Free energy of the spin-½ Heisenberg antiferromagnet on the hexagonal diamond lattice with two types of bond at T = 4

The infinite hexagonal diamond lattice has sites A, B, C and D in each cell (x,y,z). With a bare letter meaning cell 0, the bonds of type 1 are the translates of A–B, A–B(−1,0,0), A–B(0,−1,0), C–D, C–D(1,0,0) and C–D(0,1,0); those of type 2 are the translates of A–D(0,0,−1) and B–C. Each site has Pauli matrices σ = (X, Y, Z), and H is the sum of σᵢ·σⱼ over bonds of type 1 and (1/2) σᵢ·σⱼ over bonds of type 2. Bound f = −T ln tr e^(−H/T) per site.

Bounds are rounded outwards (lower ones down, upper ones up). Gaps and their scale Δ come from the printed numbers, and Δ is rounded up.

Cover the lattice with copies of a tile of N sites. The product of their Gibbs states gives Nf ≤ −T ln tr e^(−H_tile/T) + ⟨cut bonds⟩ (Gibbs–Bogoliubov). For a lower bound, put bonds related by H's symmetries in one class, and divide each coupling in the tile by the share of its class that the tiles keep. H is then the mean of that tiling's symmetric images, and as f is concave in H, Nf is at least the scaled tile's free energy.

The tile 1 = A, 2 = B, 3 = C, 4 = D has these levels.
total spin 0: (−5 − 2√13)/2, (−5 + 2√13)/2
total spin 1: (−1 − 2√5)/2, −3/2, (−1 + 2√5)/2
total spin 2: 5/2
The trace is e^(1.53) + 3e^(0.68) + 3e^(3/8) + e^(−0.28) + 3e^(−0.43) + 5e^(−5/8) ≈ 20.29, and the cut bonds average zero, so f ≤ −3.0101. Scaling 1–2, 3–4 by 3 and 2–3 by 2 makes the trace e^(4.5339) + 3e^(1.831) + 3e^(5/4) + e^(−1.03) + 3e^(−1.33) + 5e^(−7/4) ≈ 124.33, so f ≥ −4.8230.

These are the bounds from the tiles found to keep the most squared coupling, with times that leave out that search.
N | bonds kept | f ≥ | f ≤ | time
4 | 3 of 8 | −4.8230 | −3.0101 | 0.02 s
8 | 8 of 16 | −4.0512 | −3.1061 | 0.03 s
12 | 15 of 24 | −3.7566 | −3.2032 | 2 s

Now order the sites by z, then y, then x, then letter. Give each a shield, a few earlier sites, and let h be its bonds to earlier sites. By strong subadditivity, f is at least the mean over sites of ⟨h⟩ − T[S(site and shield) − S(shield)]. Each term alone is at least −T ln λmax(R), where R is e^(−h/T) traced over the site.
A has the earlier neighbours B(−1,0,0), B(0,−1,0), D(0,0,−1), and R has eigenvalues 2.051 (×2), 2.371 (×2), 2.834 (×4). Its shield then grows by B(1,−1,0), D(0,1,−1), D(1,0,−1).
B has the earlier neighbour A, and R = 2.227. Its shield then grows by B(1,−1,0), D(0,1,−1), D(1,0,−1), C(−1,0,0), C(1,−1,0).
C has the earlier neighbour B, and R = 2.051. Its shield then grows by C(−1,0,0), C(1,−1,0), C(0,−1,0), C(2,−1,0), D(1,1,−1).
D has the earlier neighbours C, C(−1,0,0), C(0,−1,0), and R has eigenvalues 2.227 (×4), 3.208 (×4). Its shield then grows by D(−1,0,0), D(1,−1,0), D(0,−1,0).
So −ln(2.834 × 2.227 × 2.051 × 3.208) gives f ≥ −3.73. The Markov entropy decomposition instead minimizes that mean over density matrices that agree wherever their images under H's symmetries overlap, with shields grown to k sites. Its gap to the best tiling's f ≤ −3.2032 is given relative to Δ = 0.663, the most that the best lower bound lets f lie below −T ln 2.
k | unknown averages | f ≥ | gap/Δ | time
1 | 9 | −3.6956 | 74% | 0.2 s
2 | 11 | −3.5235 | 48% | 0.1 s
3 | 21 | −3.4928 | 44% | 0.4 s
4 | 83 | −3.4572 | 38% | 0.8 s
5 | 352 | −3.4408 | 36% | 6 s
6 | 1278 | −3.4350 | 35% | 36 s

These are some uncertified averages in the density matrices that attain those bounds, with a dash where none of them holds the sites.
average | k = 1 | k = 2 | k = 6
⟨XX⟩ on A, B | −0.367 | −0.313 | −0.273
⟨XX⟩ on A, D(0,0,−1) | −0.215 | −0.219 | −0.139
⟨ZZ⟩ on B(−1,0,0), B(0,−1,0) | 0.333 | 0.160 | 0.069
⟨ZZ⟩ on B(−1,0,0), D(0,0,−1) | 0.278 | 0.260 | 0.044
⟨ZZ⟩ on A, B(1,−1,0) | – | −0.391 | −0.043
⟨ZZ⟩ on B, C(−1,0,0) | – | −0.490 | −0.040

With translations as the only lattice symmetry, k = 4 gives −3.4660. For comparison, the high-temperature series −T ln 2 − (39/16)T⁻¹ − (25/16)T⁻² + (529/128)T⁻³ is no bound. It is set beside the bounds on f here.
T | k = 4 ≥ | tiles ≤ | series
16 | −11.249 | −11.193 | −11.248
8 | −5.873 | −5.756 | −5.866
4 | −3.458 | −3.203 | −3.415
2 | −2.731 | −2.194 | −2.479
1 | −2.714 | −1.939 | −0.560